Casimir bounds for Mn₇Fe₄ as an 11-site fragment of the face-centred cubic lattice

Sites 1, 4, 6, 8, 9, 10, 11 are Mn²⁺ (s = 5/2); sites 2, 3, 5, 7 are Fe³⁺ (s = 5/2). H = Σ J Sᵢ·Sⱼ over 20 bonds (model values, cm⁻¹):
J = 50 on 2–5, 3–7
J = 20 on 5–6, 5–8, 5–10, 6–7, 7–9, 7–11
J = 10 on 1–5, 4–7
J = 4 on 1–6, 4–6, 6–8, 6–9, 6–10, 6–11, 8–9, 8–10, 9–11, 10–11
Bound E₀, the lowest of its 3.6×10⁸ energies, by splitting H into solvable pieces.

Bounds, including those in the coupled state's steps, are rounded outwards (lower ones down, upper ones up). Gaps, the slack and its shares come from the printed numbers.

If H is a sum of pieces, E₀ is at least the sum of their lowest eigenvalues. S(A) sums the spins on the sites A, so S(A)² = Σ s(s+1) + 2Σ Sᵢ·Sⱼ. Two such spins of sizes a and b, coupled to c (written a ⊗ b → c), have S(A)·S(B) = [c(c+1) − a(a+1) − b(b+1)]/2. Images are under the 4 symmetries generated by (1 4)(2 3)(5 7)(8 9)(10 11) and (8 10)(9 11).

Minimizing each bond, E₀ ≥ −2×10×(5/2)×(5/2 + 1) − 10×4×(5/2)×(5/2 + 1) − 2×50×(5/2)×(5/2 + 1) − 6×20×(5/2)×(5/2 + 1) = −2450. That would need S₆·S(1,4,5,7…11) = −8×8.75 = −70, below its minimum −52.5.

A star is a site with some of its neighbours. A linear program shares the couplings among stars:
  S₆·S(1,4,5,8,11) ≥ −(5/2)×(25/2 + 1) = −33.75; likewise S₆·S(1,4,5,9,10), S₆·S(1,4,7,8,11) and S₆·S(1,4,7,9,10)
  5 S₅·S(1,2,6,8) ≥ −5×(5/2)×(10 + 1) = −137.5; likewise S₅·S(1,2,6,10), S₇·S(3,4,6,9) and S₇·S(3,4,6,11)
  4 S₅·S(2,6,8) ≥ −4×(5/2)×(15/2 + 1) = −85; likewise S₅·S(2,6,10), S₇·S(3,6,9) and S₇·S(3,6,11)
  2 S₈·S(6,9,10) ≥ −2×(5/2)×(15/2 + 1) = −42.5; likewise S₉·S(6,8,11), S₁₀·S(6,8,11) and S₁₁·S(6,9,10)
  11 S₅·S(2,8) ≥ −11×(5/2)×(5 + 1) = −165; likewise S₅·S(2,10), S₇·S(3,9) and S₇·S(3,11)
  10 S₂·S₅ ≥ −10×(5/2)×(5/2 + 1) = −87.5; likewise S₃·S₇
Pairs in several pieces get their full J: 2×5 = 10 on 1–5; 4×1 = 4 on 1–6; 2×11 + 10 + 2×5 + 2×4 = 50 on 2–5; 2×5 + 2×4 + 2×1 = 20 on 5–6; 11 + 5 + 4 = 20 on 5–8; 2 + 2×1 = 4 on 6–8; 2×2 = 4 on 8–9, 8–10 (and pairs equivalent by symmetry). So E₀ ≥ −4×33.75 − 4×137.5 − 4×85 − 4×42.5 − 4×165 − 2×87.5 = −2030. No weights do better: ⟨Sᵢ·Sⱼ⟩ = −6.25 on 1–5, 4–7, 5–6, 5–8, 5–10, 6–7, 6–8, 6–9, 6–10, 6–11, 7–9, 7–11, 8–10, 9–11; −7.5 on 1–6, 4–6; −8.75 on 2–5, 3–7, 8–9, 10–11 obeys all such inequalities at this energy. But it makes S(5,6,8,10)² = 35 + 2×(−6×6.25) = −40, below its minimum 0.

Adding triangles and tetrahedra:
  2 S(5,6,8,10)² ≥ 0; likewise S(6,7,9,11)²
  2 S(1,5,6)² ≥ 2×(1/2)×(3/2) = 1.5; likewise S(4,6,7)²
  6 S₅·S(1,2) ≥ −6×(5/2)×(5 + 1) = −90; likewise S₇·S(3,4)
  12 S₅·S(2,6) ≥ −12×(5/2)×(5 + 1) = −180; likewise S₇·S(3,6)
  16 S₅·S(2,8) ≥ −16×(5/2)×(5 + 1) = −240; likewise S₅·S(2,10), S₇·S(3,9) and S₇·S(3,11)
  4 S₈·S₉ ≥ −4×(5/2)×(5/2 + 1) = −35; likewise S₁₀·S₁₁
Pairs in several pieces get their full J: 6 + 4 = 10 on 1–5; 2×16 + 12 + 6 = 50 on 2–5; 12 + 2×4 = 20 on 5–6; 16 + 4 = 20 on 5–8 (and pairs equivalent by symmetry). Subtract the squares' s(s+1) terms, 28×8.75 = 245. So E₀ ≥ 2×1.5 − 2×90 − 2×180 − 4×240 − 2×35 − 245 = −1812. Bicliques such as S(5,6)·S(1,8,10) gain nothing.

S(A)², S(B)² and S(A)·S(B) commute, so mixed pieces are solvable too, bonded or not:
  −0.8 S₂·S(1,5,6,8,10) + 0.2 S(1,5,6,8,10)² is least at 5/2 ⊗ 9/2 → 7: −0.8×11.25 + 0.2×24.75 = −4.05 [2 images]
  6.2 S₅·S(1,2,6,8) + 0.9 S(1,2,6,8)² is least at 5/2 ⊗ 8 → 11/2: 6.2×(−22.5) + 0.9×72 = −74.7 [4 images]
  13.4 S₅·S(2,6,8,10) + 1.8 S(2,6,8,10)² is least at 5/2 ⊗ 9 → 13/2: 13.4×(−25) + 1.8×90 = −173 [2 images]
  −2.8 S(1,6)·S(2,5) + 8.2 S(2,5)² is least at 5 ⊗ 0 → 5: −2.8×0 + 8.2×0 = 0 [2 images]
  −3.4 S₆·S(2,5) + 4.3 S(2,5)² is least at 5/2 ⊗ 0 → 5/2: −3.4×0 + 4.3×0 = 0 [2 images]
  −1.8 S₆·S(8,9) + 2 S(8,9)² is least at 5/2 ⊗ 1 → 7/2: −1.8×2.5 + 2×2 = −0.5 [2 images]
  −2.2 S₁·S₈ ≥ −2.2×(5/2)×(5/2) = −13.75; likewise S₁·S₁₀, S₄·S₉ and S₄·S₁₁
  −0.2 S₂·S₆ ≥ −0.2×(5/2)×(5/2) = −1.25; likewise S₃·S₆
  −4.6 S₂·S₈ ≥ −4.6×(5/2)×(5/2) = −28.75; likewise S₂·S₁₀, S₃·S₉ and S₃·S₁₁
Pairs in several pieces get their full J: 2×1.8 − 0.8 − 2.8 = 0 on 1–2; 2×6.2 + 0.4 − 2.8 = 10 on 1–5; 2×1.8 + 0.4 = 4 on 1–6; 1.8 + 0.4 − 2.2 = 0 on 1–8; 16.4 + 13.4 + 8.6 + 2×6.2 − 0.8 = 50 on 2–5; 3.6 + 2×1.8 − 0.2 − 0.8 − 2.8 − 3.4 = 0 on 2–6; 3.6 + 1.8 − 0.8 − 4.6 = 0 on 2–8; 13.4 + 2×6.2 + 0.4 − 2.8 − 3.4 = 20 on 5–6; 13.4 + 6.2 + 0.4 = 20 on 5–8; 3.6 + 1.8 + 0.4 − 1.8 = 4 on 6–8; 3.6 + 0.4 = 4 on 8–10 (and pairs equivalent by symmetry). Subtract the squares' s(s+1) terms, 88.8×8.75 = 777. So E₀ ≥ −2×4.05 − 4×74.7 − 2×173 − 2×0.5 − 4×13.75 − 2×1.25 − 4×28.75 − 777 = −1603.4.

Any state's mean energy bounds E₀ from above. A collinear state with 5, 7 down frustrates 1–6, 4–6, 6–8, 6–9, 6–10, 6–11, 8–9, 8–10, 9–11, 10–11 and gives −2×312.5 − 6×125 − 2×62.5 + 10×25 = −1250. In a coupled state Sᵢ acts as gᵢS(A) (projection theorem), with g = 1 at first. Joining A to B adds the energy K times the product S(A)·S(B), where K = Σ J gᵢgⱼ over the bonds between them:
  Align S(1,7,8) to 15/2: g = 1/3.
  Align S(4,5,9) to 15/2: g = 1/3.
  S₂ with S(4,5,9), 5/2 ⊗ 15/2 → 5: product (30 − 8.75 − 63.75)/2 = −21.25, K = 50×(1/3) = 50/3, energy −2125/6; g scales by (8.75 − 21.25)/30 = −5/12 and 17/12.
  S(2,4,5,9) with S₁₁, 5 ⊗ 5/2 → 15/2: product (63.75 − 30 − 8.75)/2 = 12.5, K = 4×(17/36) = 17/9, energy 425/18; g scales by (30 + 12.5)/63.75 = 2/3 and 1/3.
  S(2,4,5,9,11) with S₆, 15/2 ⊗ 5/2 → 8: product (72 − 63.75 − 8.75)/2 = −0.25, K = 2×4×(17/54) + 20×(17/54) + 4×(1/3) = 274/27, energy −137/54; g scales by (63.75 − 0.25)/72 = 127/144 and 17/144.
  S(2,4,5,6,9,11) with S₁₀, 8 ⊗ 5/2 → 11/2: product (35.75 − 72 − 8.75)/2 = −22.5, K = 20×(2159/7776) + 4×(17/144) + 4×(127/432) > 7.20113, energy < −162.025; g scales by (72 − 22.5)/35.75 = 18/13 and −5/13.
  S(2,4,5,6,9,10,11) with S₃, 11/2 ⊗ 5/2 → 8: product (72 − 35.75 − 8.75)/2 = 13.75, K = 0, energy 0; g scales by (35.75 + 13.75)/72 = 11/16 and 5/16.
  S(1,7,8) with S(2…6,9,10,11), 15/2 ⊗ 8 → 1/2: product (0.75 − 63.75 − 72)/2 = −67.5, K > 13.40871, energy < −905.087.
So E₀ ≤ −2125/6 + 425/18 − 137/54 − 162.025 − 905.087 < −1400.2, with S = 1/2.

method | certified E₀ | relative gap to −1476.7
20 bonds | ≥ −2450.0 | 66%
+ 345 stars | ≥ −2030.0 | 37%
+ 14 triangles and tetrahedra | ≥ −1812.0 | 23%
+ 27 bicliques | ≥ −1812.0 | 23%
24 pieces as above | ≥ −1603.4 | 8.6%
best mixed pieces found on pairs, ≤ 6 connected sites, stars or bicliques (0.1 s) | ≥ −1599.1 | 8.3%
SDP, ⟨O†O⟩ ≥ 0 for O linear in the spins (22 moments, <0.1 s) | ≥ −1835.2 | 24%
SDP, O quadratic (500 moments, 0.5 s) | ≥ −1483.9 | 0.49%
collinear | ≤ −1250.0 | 15%
coupled | ≤ −1400.2 | 5.2%
matrix-product state (80 multiplets kept, S = 9/2, 4 s) | ≤ −1476.7 | 0

Uncertified ⟨Sᵢ·Sⱼ⟩, averaged over images, in the matrix-product state (coupled state in brackets): −5.19 (−5.95) on 1–5, −0.29 (−1.30) on 1–6, −7.60 (−7.06) on 2–5, −3.34 (−1.30) on 5–6, −6.15 (−6.11) on 5–8, 1.16 (−1.34) on 6–8, −6.60 (−6.28) on 8–9, 6.12 (5.93) on 8–10. The last split's slack, −1476.7 + 1603.4 = 126.7, divides among its pieces by how far their means in that state (from unrounded correlations) exceed their minima:
piece | mean | minimum | share with images
−2.8 S(1,6)·S(2,5) + 8.2 S(2,5)² | 19.7 | 0 | 31%
6.2 S₅·S(1,2,6,8) + 0.9 S(1,2,6,8)² | −69.0 | −74.7 | 18%
−3.4 S₆·S(2,5) + 4.3 S(2,5)² | 10.8 | 0 | 17%
13.4 S₅·S(2,6,8,10) + 1.8 S(2,6,8,10)² | −165.4 | −173 | 12%
−1.8 S₆·S(8,9) + 2 S(8,9)² | 4.4 | −0.5 | 8%
−4.6 S₂·S₈ | −26.5 | −28.75 | 7%
−0.8 S₂·S(1,5,6,8,10) + 0.2 S(1,5,6,8,10)² | −1.2 | −4.05 | 4%
−2.2 S₁·S₈ | −13.31 | −13.75 | 1%
−0.2 S₂·S₆ | −0.61 | −1.25 | 1%
Rounding makes the shares total 99%.